Certified bond orders and charges of 4-pyrone in the Hubbard model

The molecule is C₅H₄O₂, with the SMILES O=C1C=COC=C1. Its seven heavy atoms, numbered in that order, have one π orbital each, and the seven bonds are 1–2–…–7 and 2–7. The Hamiltonian is H = −t Σ hᵢⱼ + Σ εᵢnᵢ + U Σ nᵢ↑nᵢ↓, where hᵢⱼ = Σσ (c†ᵢσ cⱼσ + h.c.) hops along a bond. Here t = 1 and U = 2, so energies are in units of t. The site energy εᵢ is −1 on oxygen 1, −3 on oxygen 5, and 0 elsewhere.

Consider the lowest state of this finite lattice model with eight π electrons and total spin S = Sᶻ = 0, or the equal mixture if there are several. We bound its expectation values of 11 local operators X, such as h₃₄, n₅, n₄↑n₄↓ and S₃·S₄. A bond's order is ⟨hᵢⱼ⟩/2.

Bounds are rounded outwards (lower ones down, upper ones up). Ratios and percentages come from the printed numbers.

The Hückel levels are −3.610, −2.053, −1, −0.843, 0.583, 1 and 1.924, so eight free electrons close a shell below a gap of 1.426. Atom by atom, the frontier orbitals are (0.71, −0.11, −0.40, −0.23, 0.21, −0.23, −0.40) at −0.843 and (0.33, −0.51, −0.01, 0.52, −0.29, 0.52, −0.01) at 0.583. A Lanczos vector of spin 0 over 1225 determinants shows that the lowest singlet has ⟨H⟩ ≤ −10.3858, against −9.9854 for the best determinant found, a correlation energy of 0.4004. So that singlet's ⟨X⟩ lies between the least and greatest values over all moments that obey its ceiling on ⟨H⟩, make ⟨A†B⟩ a positive semidefinite matrix, and have ⟨A†Z⟩ = 0 for Z = Σnᵢ − 8 and the total Sᶻ and S⁺. They are also invariant under spin rotations and the symmetry (3↔7, 4↔6). A and B run over 1, cᵢσ, nᵢ, nᵢ↑nᵢ↓, cᵢ↑cᵢ↓ and the spins Sᵢ and the families below, together with adjoints, spin-rotated images and i ↔ j.

level | added | moments | ⟨H⟩ ≥ | room under the ceiling | room/correlation energy | seconds for all X
1 | nᵢ↓cᵢ↑ on the 7 atoms | 136 | −10.5700 | 0.1842 | 46% | 2.2
2 | Sᶻᵢcⱼ↑ + S⁻ᵢcⱼ↓ on the 7 bonds; Sᶻᵢcₖ↑ + S⁻ᵢcₖ↓ on the 8 pairs i, k two bonds apart | 448 | −10.4217 | 0.0359 | 9.0% | 12
3 | c†c and cc on all 21 pairs (the D, Q and G conditions); c†ⱼ↓cᵢ↑cᵢ↓ on the 7 bonds; nᵢcⱼ↑ on the 7 bonds | 1130 | −10.3946 | 0.0088 | 2.2% | 85
4 | stationarity conditions, ⟨[H, A†B]⟩ = 0, true of any eigenstate, for A and B of the form cᵢ↑ or nᵢ↓cᵢ↑ | 1130 | −10.3937 | 0.0079 | 2.0% | 75

Each end of each interval on ⟨X⟩ has its own verified certificate.

X | free electrons | level 1 | level 2 | level 3 | level 4 | symmetry-averaged trial state
h₁₂ | 1.132 | [0.85, 1.71] | [1.17, 1.54] | [1.284, 1.465] | [1.358, 1.399] | 1.383
h₂₃ | 1.044 | [0.58, 1.19] | [0.76, 1.04] | [0.8299, 0.9666] | [0.8849, 0.9118] | 0.8964
h₃₄ | 1.584 | [1.10, 1.73] | [1.39, 1.65] | [1.477, 1.596] | [1.523, 1.556] | 1.546
h₄₅ | 0.757 | [0.42, 1.10] | [0.60, 0.92] | [0.679, 0.830] | [0.734, 0.774] | 0.752
h₃₄ − h₄₅ | 0.827 | [0.11, 1.22] | [0.52, 1.00] | [0.667, 0.897] | [0.755, 0.816] | 0.794
n₂ | 0.794 | [0.65, 1.23] | [0.79, 1.05] | [0.8544, 0.9753] | [0.9068, 0.9224] | 0.9127
n₅ | 1.800 | [1.49, 1.93] | [1.649, 1.842] | [1.7070, 1.8021] | [1.7477, 1.7672] | 1.7588
n₄↑n₄↓ | 0.149 | [0.038, 0.237] | [0.090, 0.181] | [0.1131, 0.1581] | [0.1316, 0.1395] | 0.1361
n₅↑n₅↓ | 0.810 | [0.51, 0.93] | [0.663, 0.846] | [0.7184, 0.8080] | [0.7567, 0.7760] | 0.7677
S₃·S₄ | −0.235 | [−0.62, 0.62] | [−0.422, −0.296] | [−0.3927, −0.3340] | [−0.3719, −0.3539] | −0.3638
S₄·S₅ | −0.054 | [−0.44, 0.44] | [−0.108, −0.029] | [−0.0823, −0.0457] | [−0.0702, −0.0538] | −0.0611

Level 1 proves that bond 3–4 has a higher order than 4–5. Level 2 proves that the interaction lowers ⟨S₃·S₄⟩. Level 3 proves that atom 2 has a positive π charge. Level 4 proves that the interaction lowers ⟨n₄↑n₄↓⟩. Subtracting level 4's intervals of h₃₄ and h₄₅ would give [0.749, 0.822], 1.20 times as wide as bounding the difference itself. Stationarity narrows the intervals by 55% for S₄·S₅ up to 87% for n₂.

A worse trial state raises the ceiling. At level 3 the interval for h₄₅ then grows like this:

ceiling raised by | room | interval | width/√room
0 | 0.0088 | [0.679, 0.830] | 1.6
0.009 | 0.0178 | [0.646, 0.861] | 1.6
0.03 | 0.0388 | [0.593, 0.910] | 1.6
0.1 | 0.1088 | [0.480, 1.007] | 1.6

From the first row to the third, the width goes as the room to the power 0.50, near the ½ expected if the least energy at fixed ⟨X⟩ is quadratic in ⟨X⟩.